Quenched free energy of a disordered three-state Potts chain in fields

Each site of an infinite chain has one of three colours. A step adds a site, with weight u, v or w for its colour, times x if it repeats the last one. Steps are independently of type A with (u, w) = (1, 3) or B with (u, w) = (3, 1), with probabilities 2/3 and 1/3, and x = 2 and v = 1 throughout. Bound γ = lim ⟨ln Z⟩/N = −βf per step.

Bounds are rounded outwards (lower ones down, upper ones up), as are the least and greatest ratios below. Gaps come from the printed numbers.

The state is the last colour. From the old state (row) to the new (column), the transfer matrices are A = [2 1 3; 1 2 3; 1 1 6] and B = [6 1 1; 3 2 1; 3 1 2].

By Jensen, averaging Z itself bounds γ from above: (2/3)A + (1/3)B = [10 3 7; 5 6 7; 5 3 14]/3 has the characteristic polynomial 9λ³ − 90λ² + 213λ − 140 and top eigenvalue 6.8946, so γ ≤ 1.9308. Multiplying each type's matrix by some c > 0 only adds ⟨ln c⟩ to γ, but can improve this annealed bound (Morita). Annealing shifts the types' frequencies to 0.692 and 0.308, and c = (9, 10) counters that. It gives [96 28 64; 48 56 64; 48 28 128]/3, with eigenvalue 64.1874, and subtracting (2/3) ln 9 + (1/3) ln 10 leaves γ ≤ 1.9295. Such weights on runs of 2, 3 and 4 steps give 1.927954, 1.9278756 and 1.9278715. From below, ln Z is convex in the entries' logarithms, so each entry may be replaced by its geometric mean: [2.8845 1 2.0801; 1.4422 2 2.0801; 1.4422 1 4.1602] has eigenvalue 6.2015, and γ ≥ 1.8247.

End the product of matrices with the column e = (2, 2, 3), which doesn't change γ. A step M after the k steps W multiplies Z by a weighted mean of the ratios of WMe's components to We's, whatever came earlier. So the mean logarithms of the least and greatest ratio bound γ.
k = 0: Ae = (15, 15, 22): 22/3 to 15/2; Be = (17, 13, 14): 14/3 to 17/2. So (2/3) ln(22/3) + (1/3) ln(14/3) ≤ γ ≤ (2/3) ln(15/2) + (1/3) ln(17/2), or 1.841 ≤ γ ≤ 2.057.
k = 1: AAe = (111, 111, 162): 81/11 to 37/5; ABe = (89, 85, 114): 57/11 to 89/15; BAe = (127, 97, 104): 52/7 to 127/17; BBe = (129, 91, 92): 46/7 to 129/17. So (4/9) ln(81/11) + (2/9) ln(57/11) + (2/9) ln(52/7) + (1/9) ln(46/7) ≤ γ ≤ (4/9) ln(37/5) + (2/9) ln(89/15) + (2/9) ln(127/17) + (1/9) ln(129/17), or 1.907 ≤ γ ≤ 1.958.
k = 2: AAAe = (819, 819, 1194): 199/27 to 273/37; AABe = (605, 601, 858): 143/27 to 605/111; ABAe = (663, 633, 848): 424/57 to 663/89; ABBe = (625, 587, 772): 386/57 to 625/89; BAAe = (939, 717, 768): 96/13 to 939/127; BABe = (733, 551, 580): 145/26 to 733/127; BBAe = (963, 679, 686): 343/46 to 321/43; BBBe = (957, 661, 662): 331/46 to 319/43. So 1.923 ≤ γ ≤ 1.935.
k = 3: AAAAe = (6039, 6039, 8802): 7.371 to 671/91; AAABe = (4385, 4381, 6354): 5.321 to 5.355; AABAe = (4503, 4473, 6384): 7.440 to 7.443; AABBe = (4153, 4115, 5844): 974/143 to 6.865; ABAAe = (4899, 4677, 6264): 783/106 to 7.390; ABABe = (3757, 3575, 4764): 5.617 to 17/3; ABBAe = (4663, 4379, 5758): 7.458 to 7.461; ABBBe = (4561, 4265, 5590): 7.240 to 7.298; BAAAe = (6927, 5289, 5664): 59/8 to 7.377; BAABe = (5089, 3875, 4132): 5.380 to 5.420; BABAe = (5459, 4103, 4318): 7.444 to 7.448; BABBe = (5109, 3821, 4006): 6.906 to 6.970; BBAAe = (7119, 5019, 5070): 7.390 to 791/107; BBABe = (5529, 3881, 3910): 5.699 to 5.742; BBBAe = (7143, 4933, 4940): 7.462 to 7.464; BBBBe = (7065, 4855, 4856): 7.335 to 7.383. The unrounded ratios give 1.9267 ≤ γ ≤ 1.9295.

Gaps are relative to the plain annealed bound's excess over the last row's midpoint, 0.0029.
k | sequences | γ ≥ | γ ≤ | gap | time
3 | 16 | 1.9267 | 1.9295 | 97% | <0.01 s
4 | 32 | 1.92762 | 1.92824 | 21% | <0.01 s
5 | 64 | 1.92781 | 1.92796 | 5.2% | <0.01 s
6 | 128 | 1.927857 | 1.927891 | 1.2% | <0.01 s
7 | 256 | 1.9278680 | 1.9278756 | 0.26% | <0.01 s
8 | 512 | 1.9278704 | 1.9278722 | 0.062% | <0.01 s
10 | 2,048 | 1.927871127 | 1.927871221 | 0.0032% | 0.02 s

The periodic chain ABA = [64 47 147; 59 46 141; 77 59 192] grows at 1.8973 per step, below γ. Long pure stretches, with eigenvalues (9 + √33)/2 and (9 + √33)/2, give 1.9977, above γ.